He⁺ in a spherical cavity with a harmonic potential: local-energy bounds

In atomic units, H = −½∇² − 2/r + 512r² acts in the 3D continuum region r < 0.25, with ψ = 0 at r = 0.25. Bound E, the lowest level with ℓ = 0, from both sides. Levels are counted within that sector.

Bounds, including intermediate ones, are rounded outwards (lower ones down, upper ones up). Gaps and shortfalls come from the printed numbers.

The term 512r² is at least 0. Removing the wall at r = 0.25 lowers every level, to the Coulomb level n = 1, so E ≥ −2²/(2·1²) = −2.000. A share 0.16 of the kinetic energy holds −2/r above its level n = 1, −2/0.16. The other 0.84 sees the empty cavity, whose lowest level exceeds 78.95, so E ≥ 0.84·78.95 − 2/0.16 ≥ 53.81. The tangent 2/r ≤ (3/32)/r² + 32/3 turns the empty cavity's Bessel order 1/2 into 1/4. That function's first positive zero exceeds 2.78, so E ≥ 2.78²/0.125 − 32/3 ≥ 51.16.

Put r = 0.25x and write the radial function as f(x). On 0 < x < 1,
  Hf = [−8x f″ − 16f′ − (8 − 32x³)f]/x.
The boundary condition is f(1) = 0. If f > 0 inside, E lies between the extremes of the local energy e = Hf/f (Barta). For e to stay finite, f needs f′(0) = −½f(0) (the cusp) and f″(1) = −2f′(1).

For f = a₀ + a₁x + a₂x² + a₃x³ that means a₀ + 2a₁ = 0, a₀ + a₁ + a₂ + a₃ = 0 and a₁ + 3a₂ + 6a₃ = 0, so f = 6 − 3x − 7x² + 4x³ = (1 − x)(6 + 3x − 4x²). Then e = (360 + 32x + 192x² + 96x³ − 128x⁴)/(6 + 3x − 4x²), which is least near x = 0.16 and greatest at x = 1, so 58.0 ≤ E ≤ 110.4.

Degree 4 allows:
  f = (1 − x)(4 + 2x − 4x² + x³) = 4 − 2x − 6x² + 5x³ − x⁴,
  f′ = −2 − 12x + 15x² − 4x³,
  f″ = −12 + 30x − 12x²,
  x·Hf = 304x − 432x² + 248x³ − 56x⁴ − 192x⁵ + 160x⁶ − 32x⁷,
  e = (304 − 128x + 120x² + 64x³ − 128x⁴ + 32x⁵)/(4 + 2x − 4x² + x³).
Expand both polynomials in x^j(1 − x)^(5 − j):
j | numerator | denominator | ratio
0 | 304 | 4 | 76.0
1 | 1392 | 22 | 63.3
2 | 2648 | 44 | 60.2
3 | 2696 | 41 | 65.8
4 | 1368 | 18 | 76.0
5 | 264 | 3 | 88.0
The denominators are positive, so f has no other zero and e is a weighted mean of the ratios. Rows 2 and 5, rounded outwards, prove 60.1 ≤ E ≤ 88.0.

Degree 8 does better:
  f = (1 − x)(74 + 37x − 61x² − 26x³ + 25x⁴ + 18x⁵ − 18x⁶ + 4x⁷) = 74 − 37x − 98x² + 35x³ + 51x⁴ − 7x⁵ − 36x⁶ + 22x⁷ − 4x⁸,
  f′ = −37 − 196x + 105x² + 204x³ − 35x⁴ − 216x⁵ + 154x⁶ − 32x⁷,
  f″ = −196 + 210x + 612x² − 140x³ − 1080x⁴ + 924x⁵ − 224x⁶,
  x·Hf = 5000x − 2576x² − 6072x³ + 88x⁴ + 9016x⁵ − 8448x⁶ + 3760x⁷ − 192x⁸ − 1152x⁹ + 704x¹⁰ − 128x¹¹,
  e = (5000 + 2424x − 3648x² − 3560x³ + 5456x⁴ − 2992x⁵ + 768x⁶ + 576x⁷ − 576x⁸ + 128x⁹)/(74 + 37x − 61x² − 26x³ + 25x⁴ + 18x⁵ − 18x⁶ + 4x⁷).
Expand both polynomials in x^j(1 − x)^(9 − j):
j | numerator | denominator | ratio
0 | 5000 | 74 | 67.568
1 | 47424 | 703 | 67.459
2 | 195744 | 2899 | 67.521
3 | 458776 | 6799 | 67.477
4 | 673232 | 9984 | 67.431
5 | 642888 | 9532 | 67.445
6 | 400224 | 5937 | 67.412
7 | 157352 | 2337 | 67.331
8 | 35688 | 530 | 67.336
9 | 3576 | 53 | 67.472
Rows 7 and 0, rounded outwards, prove 67.330 ≤ E ≤ 67.568.

The next level in the sector is Δ ≈ 234 higher. Polynomials fitted to flatten e about a numerical solution's energy, checked exactly, give:
degree | lower | upper | gap/Δ | seconds
5 | 65.5 | 69.6 | 0.018 | 0.007
7 | 67.37 | 67.52 | 6.4e-4 | 0.01
9 | 67.4412 | 67.4440 | 1.2e-5 | 0.02
11 | 67.442567 | 67.442612 | 1.9e-7 | 0.02

At E ≈ 67.44 the eigenfunction's series begins 1 − 0.5x − 1.32x² + 0.461x³ + 0.734x⁴ − 0.221x⁵, and f/74 begins 1 − 0.5x − 1.32x² + 0.473x³ + 0.689x⁴ − 0.0946x⁵. The printed f of degree 8 has ⟨r⟩ ≈ 0.1190, against 0.1190 for the eigenfunction (both uncertified). Its bounds are 0.0010 Δ apart, while its mean energy is only 2.3e-8 Δ above E (from unrounded values). The comparison bounds fall short of the best upper bound by 0.30 Δ (free atom), 0.058 Δ (shared kinetic energy) and 0.070 Δ (inverse-square tangent).

Local-energy bounds on the lowest level at four values of ℓ:
ℓ | lower | upper
0 | 67.44 | 67.45
1 | 158.34 | 158.35
2 | 266.50 | 266.51
3 | 393.97 | 393.98
So E lies below every level of ℓ = 1, 2 and 3.